Frustration among eleven commuting Pauli strings on four qubits

Each site has a spin ½ with Pauli matrices X, Y, Z, and a string is a product of these. Using the relations among its commuting terms, find the lowest eigenvalue E₀ of
  (a) H = −3Z₁Z₂ − 3Z₃Z₄ + 2Y₁Y₂Z₃ + 3X₁X₂Z₄ − 3Y₁Y₂Z₄ − 4Z₁Y₃Y₄ − 2Z₁X₃X₄ − 3Z₂Y₃Y₄ − 4Y₁X₂X₃Y₄ + 3Y₁X₂Y₃X₄ − 3Z₁Z₂Z₃Z₄
  (b) H = 2X₁Z₂ + Z₃Y₄ − Z₁Y₂Z₃ − 2Z₁Y₂Y₄ − 2Y₁X₂Y₄ − X₁Y₃X₄ − 2X₁X₃Z₄ − Z₂X₃Z₄ + Z₂Y₃X₄ − Y₁Y₂X₃X₄ − X₁Z₂Z₃Y₄
  (c) H = X₁Z₂ + Z₃X₄ + Y₁Y₂Z₃ + Z₁X₂Z₃ + Z₁X₂X₄ + Y₁Y₂X₄ − X₁X₃Z₄ + X₁Y₃Y₄ − Z₂X₃Z₄ − Z₂Y₃Y₄ + Z₁Y₂X₃Y₄
  (d) H = Z₁X₂ − 2Z₃X₄ − X₁Z₂Z₃ + 2Y₁Y₂X₄ + X₁Z₂X₄ − 2Z₁Y₃Y₄ + X₂X₃Z₄ − 2X₂Y₃Y₄ − 2X₁Y₂X₃Y₄ − 2X₁Y₂Y₃Z₄ − 2Y₁Z₂Y₃Z₄

(a) Give each string the sign that H favours: g₁ = Z₁Z₂, g₂ = Z₃Z₄, g₃ = −Y₁Y₂Z₃, g₄ = −X₁X₂Z₄, g₅ = Y₁Y₂Z₄, g₆ = Z₁Y₃Y₄, g₇ = Z₁X₃X₄, g₈ = Z₂Y₃Y₄, g₉ = Y₁X₂X₃Y₄, g₁₀ = −Y₁X₂Y₃X₄, g₁₁ = Z₁Z₂Z₃Z₄. With the projectors uₖ = (1 − gₖ)/2,
  H = −33 + 6u₁ + 6u₂ + 4u₃ + 6u₄ + 6u₅ + 8u₆ + 4u₇ + 6u₈ + 8u₉ + 6u₁₀ + 6u₁₁.

Where a product is −1, at least one factor is −1. Among the frustrated products are
  g₂g₃g₅ = (−Y₁Y₂Z₄)(Y₁Y₂Z₄) = −1, so u₂ + u₃ + u₅ ≥ 1
  g₂g₉g₁₀ = (Y₁X₂Y₃X₄)(−Y₁X₂Y₃X₄) = −1, so u₂ + u₉ + u₁₀ ≥ 1
  g₃g₄g₁₁ = (−Z₁Z₂Z₃Z₄)(Z₁Z₂Z₃Z₄) = −1, so u₃ + u₄ + u₁₁ ≥ 1
  g₄g₇g₉ = (−Y₁X₂X₃Y₄)(Y₁X₂X₃Y₄) = −1, so u₄ + u₇ + u₉ ≥ 1
  g₅g₈g₁₀ = (Y₁X₂Y₃X₄)(−Y₁X₂Y₃X₄) = −1, so u₅ + u₈ + u₁₀ ≥ 1
With weights 3, 3, 1, 4 and 3 they add up to 6u₂ + 4u₃ + 5u₄ + 6u₅ + 4u₇ + 3u₈ + 7u₉ + 6u₁₀ + u₁₁ ≥ 14. No coefficient exceeds H's, so E₀ ≥ −33 + 14 = −19.

The strings g₁, g₂, g₃ and g₆ are independent, so some state has g₁ = g₂ = g₆ = 1, g₃ = −1. In it
  g₄ = −g₁g₂g₃ = 1
  g₅ = −g₂g₃ = 1
  g₇ = −g₂g₆ = −1
  g₈ = g₁g₆ = 1
  g₉ = −g₁g₃g₆ = 1
  g₁₀ = g₁g₂g₃g₆ = −1
  g₁₁ = g₁g₂ = 1
It pays for g₃, g₇ and g₁₀, and has energy −33 + 4 + 4 + 6 = −19. The bounds meet, so E₀ = −19.

(b) Let g₁ = −X₁Z₂, g₂ = −Z₃Y₄, g₃ = Z₁Y₂Z₃, g₄ = Z₁Y₂Y₄, g₅ = Y₁X₂Y₄, g₆ = X₁Y₃X₄, g₇ = X₁X₃Z₄, g₈ = Z₂X₃Z₄, g₉ = −Z₂Y₃X₄, g₁₀ = Y₁Y₂X₃X₄, g₁₁ = X₁Z₂Z₃Y₄. Then
  H = −15 + 4u₁ + 2u₂ + 2u₃ + 4u₄ + 4u₅ + 2u₆ + 4u₇ + 2u₈ + 2u₉ + 2u₁₀ + 2u₁₁.

Among the frustrated products are
  g₁g₇g₈ = (−Z₂X₃Z₄)(Z₂X₃Z₄) = −1, so u₁ + u₇ + u₈ ≥ 1
  g₂g₃g₄ = (−Z₁Y₂Y₄)(Z₁Y₂Y₄) = −1, so u₂ + u₃ + u₄ ≥ 1
  g₄g₇g₁₀ = (−Y₁Y₂X₃X₄)(Y₁Y₂X₃X₄) = −1, so u₄ + u₇ + u₁₀ ≥ 1
With weights 2, 2 and 2 they add up to 2u₁ + 2u₂ + 2u₃ + 4u₄ + 4u₇ + 2u₈ + 2u₁₀ ≥ 6, so E₀ ≥ −15 + 6 = −9.

The strings g₁, g₂, g₃ and g₆ are independent, so some state has g₁ = g₂ = g₆ = 1, g₃ = −1. In it
  g₄ = −g₂g₃ = 1
  g₅ = −g₁g₂g₃ = 1
  g₇ = g₂g₆ = 1
  g₈ = −g₁g₂g₆ = −1
  g₉ = g₁g₆ = 1
  g₁₀ = g₃g₆ = −1
  g₁₁ = g₁g₂ = 1
It pays for g₃, g₈ and g₁₀, and has energy −15 + 2 + 2 + 2 = −9. The bounds meet, so E₀ = −9.

(c) Let g₁ = −X₁Z₂, g₂ = −Z₃X₄, g₃ = −Y₁Y₂Z₃, g₄ = −Z₁X₂Z₃, g₅ = −Z₁X₂X₄, g₆ = −Y₁Y₂X₄, g₇ = X₁X₃Z₄, g₈ = −X₁Y₃Y₄, g₉ = Z₂X₃Z₄, g₁₀ = Z₂Y₃Y₄, g₁₁ = −Z₁Y₂X₃Y₄. Then
  H = −11 + 2u₁ + 2u₂ + 2u₃ + 2u₄ + 2u₅ + 2u₆ + 2u₇ + 2u₈ + 2u₉ + 2u₁₀ + 2u₁₁.

Among the frustrated products are
  g₁g₃g₄ = (Z₁X₂Z₃)(−Z₁X₂Z₃) = −1, so u₁ + u₃ + u₄ ≥ 1
  g₁g₅g₆ = (Y₁Y₂X₄)(−Y₁Y₂X₄) = −1, so u₁ + u₅ + u₆ ≥ 1
  g₂g₃g₆ = (Y₁Y₂X₄)(−Y₁Y₂X₄) = −1, so u₂ + u₃ + u₆ ≥ 1
  g₂g₉g₁₀ = (−Z₂Y₃Y₄)(Z₂Y₃Y₄) = −1, so u₂ + u₉ + u₁₀ ≥ 1
  g₄g₁₀g₁₁ = (Z₁Y₂X₃Y₄)(−Z₁Y₂X₃Y₄) = −1, so u₄ + u₁₀ + u₁₁ ≥ 1
  g₅g₉g₁₁ = (Z₁Y₂X₃Y₄)(−Z₁Y₂X₃Y₄) = −1, so u₅ + u₉ + u₁₁ ≥ 1
With weights 1, 1, 1, 1, 1 and 1 they add up to 2u₁ + 2u₂ + 2u₃ + 2u₄ + 2u₅ + 2u₆ + 2u₉ + 2u₁₀ + 2u₁₁ ≥ 6, so E₀ ≥ −11 + 6 = −5.

The strings g₁, g₂, g₃ and g₇ are independent, so some state has g₁ = g₂ = g₃ = g₇ = 1. In it
  g₄ = −g₁g₃ = −1
  g₅ = g₁g₂g₃ = 1
  g₆ = −g₂g₃ = −1
  g₈ = g₂g₇ = 1
  g₉ = −g₁g₇ = −1
  g₁₀ = g₁g₂g₇ = 1
  g₁₁ = g₂g₃g₇ = 1
It pays for g₄, g₆ and g₉, and has energy −11 + 2 + 2 + 2 = −5. The bounds meet, so E₀ = −5.

(d) Let g₁ = −Z₁X₂, g₂ = Z₃X₄, g₃ = X₁Z₂Z₃, g₄ = −Y₁Y₂X₄, g₅ = −X₁Z₂X₄, g₆ = Z₁Y₃Y₄, g₇ = −X₂X₃Z₄, g₈ = X₂Y₃Y₄, g₉ = X₁Y₂X₃Y₄, g₁₀ = X₁Y₂Y₃Z₄, g₁₁ = Y₁Z₂Y₃Z₄. Then
  H = −18 + 2u₁ + 4u₂ + 2u₃ + 4u₄ + 2u₅ + 4u₆ + 2u₇ + 4u₈ + 4u₉ + 4u₁₀ + 4u₁₁.

Among the frustrated products are
  g₁g₄g₅ = (X₁Z₂X₄)(−X₁Z₂X₄) = −1, so u₁ + u₄ + u₅ ≥ 1
  g₁g₆g₈ = (−X₂Y₃Y₄)(X₂Y₃Y₄) = −1, so u₁ + u₆ + u₈ ≥ 1
  g₂g₉g₁₀ = (−X₁Y₂Y₃Z₄)(X₁Y₂Y₃Z₄) = −1, so u₂ + u₉ + u₁₀ ≥ 1
  g₄g₈g₁₁ = (−Y₁Z₂Y₃Z₄)(Y₁Z₂Y₃Z₄) = −1, so u₄ + u₈ + u₁₁ ≥ 1
  g₅g₆g₁₁ = (−Y₁Z₂Y₃Z₄)(Y₁Z₂Y₃Z₄) = −1, so u₅ + u₆ + u₁₁ ≥ 1
With weights 1, 1, 4, 3 and 1 they add up to 2u₁ + 4u₂ + 4u₄ + 2u₅ + 2u₆ + 4u₈ + 4u₉ + 4u₁₀ + 4u₁₁ ≥ 10, so E₀ ≥ −18 + 10 = −8.

The strings g₁, g₂, g₃ and g₆ are independent, so some state has g₁ = g₂ = g₃ = g₆ = 1. In it
  g₄ = g₁g₂g₃ = 1
  g₅ = −g₂g₃ = −1
  g₇ = g₁g₂g₆ = 1
  g₈ = −g₁g₆ = −1
  g₉ = −g₁g₃g₆ = −1
  g₁₀ = g₁g₂g₃g₆ = 1
  g₁₁ = g₂g₃g₆ = 1
It pays for g₅, g₈ and g₉, and has energy −18 + 2 + 4 + 4 = −8. The bounds meet, so E₀ = −8.